Three Coulomb attractions of strengths 3, 4 and 3 between masses 1, 6 and 12

In the 3D continuum (ħ = 1), three particles with masses 1, 6 and 12 have
H = p₁²/2 + p₂²/12 + p₃²/24 − 3/r₁₂ − 4/r₁₃ − 3/r₂₃.
E is the bottom of the spectrum at zero total momentum.

Final and intermediate bounds are rounded outwards (lower ones down, upper ones up), with their coefficients rounded in the safe direction and the minima after the result to the nearest. Gaps come from the printed bounds.

1. Pairs. If the momentum k is conjugate to a separation r, then ak² − g/r is a hydrogen atom, so at least −g²/(4a). A sum of such terms is at least the sum of their minima. If each particle splits its kinetic energy equally among its pairs, they get a = 7/24, 13/48, 1/16, and E ≥ −(9/(7/24) + 16/(13/48) + 9/(1/16))/4 = −5322/91 ≥ −58.49.

2. Pairs at zero total momentum. Each of these momenta is conjugate to its pair's separation, and is squared using p₁ + p₂ + p₃ = 0:
k₁₂ = 7p₁/8 − p₂/8, k₁₂² = 7p₁²/8 + p₂²/8 − 7p₃²/64
k₁₃ = 0.9p₁ − p₃/10, k₁₃² = 0.9p₁² − 0.09p₂² + p₃²/10
k₂₃ = 2p₂/3 − p₃/3, k₂₃² = −2p₁²/9 + 2p₂²/3 + p₃²/3
The kinetic energy is at least 0.272k₁₂² + 0.32k₁₃² + 0.117k₂₃², term by term:
p₁²: (7/8)·0.272 + 0.9·0.32 − (2/9)·0.117 = 1/2
p₂²: (1/8)·0.272 − 0.09·0.32 + (2/3)·0.117 ≤ 1/12
p₃²: −(7/64)·0.272 + 0.1·0.32 + (1/3)·0.117 ≤ 1/24
So E ≥ −(9/0.272 + 16/0.32 + 9/0.117)/4 ≥ −40.01.

3. Local energy. The positive ψ = exp(−18r₁₂/7 − 48r₁₃/13 − 12r₂₃) cancels every 1/r, and by Barta's inequality E is at least the least value of
Hψ/ψ = −27/7 − 96/13 − 18 − (864/91)·cos θ₁ − (36/7)·cos θ₂ − (48/13)·cos θ₃,
where θᵢ is the triangle's angle at i. With unit vectors eᵢ along the opposite sides, taken round the triangle, Σ wᵢ cos θᵢ = w₁w₂w₃(Σ 1/wᵢ² − |Σ eᵢ/wᵢ|²)/2. Dropping the square leaves ((864/91)·(36/7)/(48/13) + (864/91)·(48/13)/(36/7) + (36/7)·(48/13)/(864/91))/2 = 91261/8281. So E ≥ −40.27.

4. A trial state. Any state's mean energy bounds E from above. Put r₁₂ = x + y, r₁₃ = x + z, r₂₃ = y + z, with volume r₁₂r₁₃r₂₃ dx dy dz. For the weight exp(−αx − βy − γz), let Π = αβγ. In units of 1/Π³, the overlap (the integral of 1) is 2(α + β + γ)(αβ + αγ + βγ) − 4Π, and the integral of 1/r₁₂ is 2α²β² + (α + β + γ)Π. By parts, ψ = e^(−F) has ⟨p²⟩ = ⟨∇²F⟩/2. Take ψ = exp(−r₁₂/2 − r₁₃ − 3r₂₃).
ψ² has (α, β, γ) = (3, 7, 8), Π = 168 and overlap 2·18·101 − 4·168 = 2964. 1/r₁₂ gives 2·21² + 3024 = 3906, 1/r₁₃ gives 2·24² + 3024 = 4176 and 1/r₂₃ gives 2·56² + 3024 = 9296.
Then p₁² gives (1/2)·3906 + 4176 = 6129, p₂² gives (1/2)·3906 + 3·9296 = 29841 and p₃² gives 4176 + 3·9296 = 32064. The kinetic energy is (1/2)·6129 + (1/12)·29841 + (1/24)·32064 = 27549/4 and the net attraction is 3·3906 + 4·4176 + 3·9296 = 56310.
Multiplying the exponents by λ gives ⟨H⟩ ≤ 2.3237λ² − 18.997λ. At λ ≈ 4.088, E ≤ −18.997²/(4·2.3237) ≤ −38.82.

Result: −40.01 ≤ E ≤ −38.82. Relative to the trial state's total binding, 38.82, the gaps are 50.7% (equal shares), 3.1% (tuned shares) and 3.7% (local energy). A large basis gives −38.88 (uncertified), 1.13 above the lower bound and 0.06 below the upper.

In the trial state at λ = 4.088, ⟨p₁²⟩ ≈ 34.557, ⟨p₂²⟩ ≈ 168.25 and ⟨p₃²⟩ ≈ 180.78. The pair terms of step 2 then average:
12: 0.272·31.496 − 3·5.3872 ≈ −7.59, against the minimum −8.27
13: 0.32·34.037 − 4·5.7596 ≈ −12.15, against the minimum −12.50
23: 0.117·164.75 − 3·12.821 ≈ −19.19, against the minimum −19.23

Second case. Three particles with masses 1, 6 and 12 have
H = p₁²/2 + p₂²/12 + p₃²/24 − 4/r₁₂ − 1/r₁₃ − 2/r₂₃.

1. Pairs. If each particle splits its kinetic energy equally among its pairs, they get a = 7/24, 13/48, 1/16, and E ≥ −(16/(7/24) + 1/(13/48) + 4/(1/16))/4 = −2788/91 ≥ −30.64.

2. Pairs at zero total momentum.
k₁₂ = 0.9p₁ − p₂/10, k₁₂² = 0.9p₁² + p₂²/10 − 0.09p₃²
k₁₃ = 0.9p₁ − p₃/10, k₁₃² = 0.9p₁² − 0.09p₂² + p₃²/10
k₂₃ = 0.4p₂ − 0.6p₃, k₂₃² = −0.24p₁² + 0.4p₂² + 0.6p₃²
The kinetic energy is at least 0.466k₁₂² + 0.121k₁₃² + 0.119k₂₃², term by term:
p₁²: 0.9·0.466 + 0.9·0.121 − 0.24·0.119 ≤ 1/2
p₂²: 0.1·0.466 − 0.09·0.121 + 0.4·0.119 ≤ 1/12
p₃²: −0.09·0.466 + 0.1·0.121 + 0.6·0.119 ≤ 1/24
So E ≥ −(16/0.466 + 1/0.121 + 4/0.119)/4 ≥ −19.06.

3. Local energy. The positive ψ = exp(−24r₁₂/7 − 12r₁₃/13 − 8r₂₃) cancels every 1/r, and by Barta's inequality E is at least the least value of
Hψ/ψ = −48/7 − 6/13 − 8 − (288/91)·cos θ₁ − (32/7)·cos θ₂ − (8/13)·cos θ₃,
where θᵢ is the triangle's angle at i. With unit vectors eᵢ along the opposite sides, taken round the triangle, Σ wᵢ cos θᵢ = w₁w₂w₃(Σ 1/wᵢ² − |Σ eᵢ/wᵢ|²)/2. Here that vector's length is at least 13/8 − 7/32 − 91/288 ≥ 0, so the cosine terms are largest on a line with particle 3 in the middle, where they give 32/7 + 288/91 − 8/13 = 648/91. So E ≥ −22.44.

4. A trial state. Take ψ = exp(−3r₁₂/2 − r₁₃ − 9r₂₃/2).
ψ² has (α, β, γ) = (5, 12, 11), Π = 660 and overlap 2·28·247 − 4·660 = 11192. 1/r₁₂ gives 2·60² + 18480 = 25680, 1/r₁₃ gives 2·55² + 18480 = 24530 and 1/r₂₃ gives 2·132² + 18480 = 53328.
Then p₁² gives (3/2)·25680 + 24530 = 63050, p₂² gives (3/2)·25680 + (9/2)·53328 = 278496 and p₃² gives 24530 + (9/2)·53328 = 264506. The kinetic energy is (1/2)·63050 + (1/12)·278496 + (1/24)·264506 = 789049/12 and the net attraction is 4·25680 + 24530 + 2·53328 = 233906.
Multiplying the exponents by λ gives ⟨H⟩ ≤ 5.8751λ² − 20.899λ. At λ ≈ 1.779, E ≤ −20.899²/(4·5.8751) ≤ −18.58.

Result: −19.06 ≤ E ≤ −18.58. Relative to the trial state's total binding, 18.58, the gaps are 64.9% (equal shares), 2.6% (tuned shares) and 20.8% (local energy). A large basis gives −18.65 (uncertified).

In the trial state at λ = 1.779, ⟨p₁²⟩ ≈ 17.829, ⟨p₂²⟩ ≈ 78.752 and ⟨p₃²⟩ ≈ 74.796. The pair terms of step 2 then average:
12: 0.466·17.190 − 4·4.0819 ≈ −8.32, against the minimum −8.58
13: 0.121·16.438 − 3.8991 ≈ −1.91, against the minimum −2.07
23: 0.119·72.099 − 2·8.4766 ≈ −8.37, against the minimum −8.40

Third case. Three particles with masses 1, 6 and 12 have
H = p₁²/2 + p₂²/12 + p₃²/24 − 4/r₁₂ − 1/r₁₃ − 4/r₂₃.

1. Pairs. If each particle splits its kinetic energy equally among its pairs, they get a = 7/24, 13/48, 1/16, and E ≥ −(16/(7/24) + 1/(13/48) + 16/(1/16))/4 = −7156/91 ≥ −78.64.

2. Pairs at zero total momentum.
k₁₂ = 0.96p₁ − p₂/25, k₁₂² = 0.96p₁² + p₂²/25 − 0.0384p₃²
k₁₃ = p₁, k₁₃² = p₁²
k₂₃ = 0.53p₂ − 0.47p₃, k₂₃² = −0.2491p₁² + 0.53p₂² + 0.47p₃²
The kinetic energy is at least 0.438k₁₂² + 0.11k₁₃² + 0.124k₂₃², term by term:
p₁²: 0.96·0.438 + 0.11 − 0.2491·0.124 ≤ 1/2
p₂²: 0.04·0.438 + 0.53·0.124 ≤ 1/12
p₃²: −0.0384·0.438 + 0.47·0.124 ≤ 1/24
So E ≥ −(16/0.438 + 1/0.11 + 16/0.124)/4 ≥ −43.67.

3. Local energy. The positive ψ = exp(−24r₁₂/7 − 12r₁₃/13 − 16r₂₃) cancels every 1/r, and by Barta's inequality E is at least the least value of
Hψ/ψ = −48/7 − 6/13 − 32 − (288/91)·cos θ₁ − (64/7)·cos θ₂ − (16/13)·cos θ₃,
where θᵢ is the triangle's angle at i. With unit vectors eᵢ along the opposite sides, taken round the triangle, Σ wᵢ cos θᵢ = w₁w₂w₃(Σ 1/wᵢ² − |Σ eᵢ/wᵢ|²)/2. Here that vector's length is at least 13/16 − 7/64 − 91/288 ≥ 0, so the cosine terms are largest on a line with particle 3 in the middle, where they give 64/7 + 288/91 − 16/13 = 144/13. So E ≥ −50.40.

4. A trial state. Take ψ = exp(−r₁₂/2 − r₁₃/2 − 7r₂₃/2).
ψ² has (α, β, γ) = (2, 8, 8), Π = 128 and overlap 2·18·96 − 4·128 = 2944. 1/r₁₂ gives 2·16² + 2304 = 2816, 1/r₁₃ gives 2·16² + 2304 = 2816 and 1/r₂₃ gives 2·64² + 2304 = 10496.
Then p₁² gives (1/2)·2816 + (1/2)·2816 = 2816, p₂² gives (1/2)·2816 + (7/2)·10496 = 38144 and p₃² gives (1/2)·2816 + (7/2)·10496 = 38144. The kinetic energy is (1/2)·2816 + (1/12)·38144 + (1/24)·38144 = 6176 and the net attraction is 4·2816 + 2816 + 4·10496 = 56064.
Multiplying the exponents by λ gives ⟨H⟩ ≤ 2.0979λ² − 19.043λ. At λ ≈ 4.539, E ≤ −19.043²/(4·2.0979) ≤ −43.21.

Result: −43.67 ≤ E ≤ −43.21. Relative to the trial state's total binding, 43.21, the gaps are 82.0% (equal shares), 1.1% (tuned shares) and 16.6% (local energy). A large basis gives −43.28 (uncertified).

In the trial state at λ = 4.539, ⟨p₁²⟩ ≈ 19.707, ⟨p₂²⟩ ≈ 266.94 and ⟨p₃²⟩ ≈ 266.94. The pair terms of step 2 then average:
12: 0.438·19.346 − 4·4.3417 ≈ −8.89, against the minimum −9.13
13: 0.11·19.707 − 4.3417 ≈ −2.17, against the minimum −2.27
23: 0.124·262.03 − 4·16.183 ≈ −32.24, against the minimum −32.26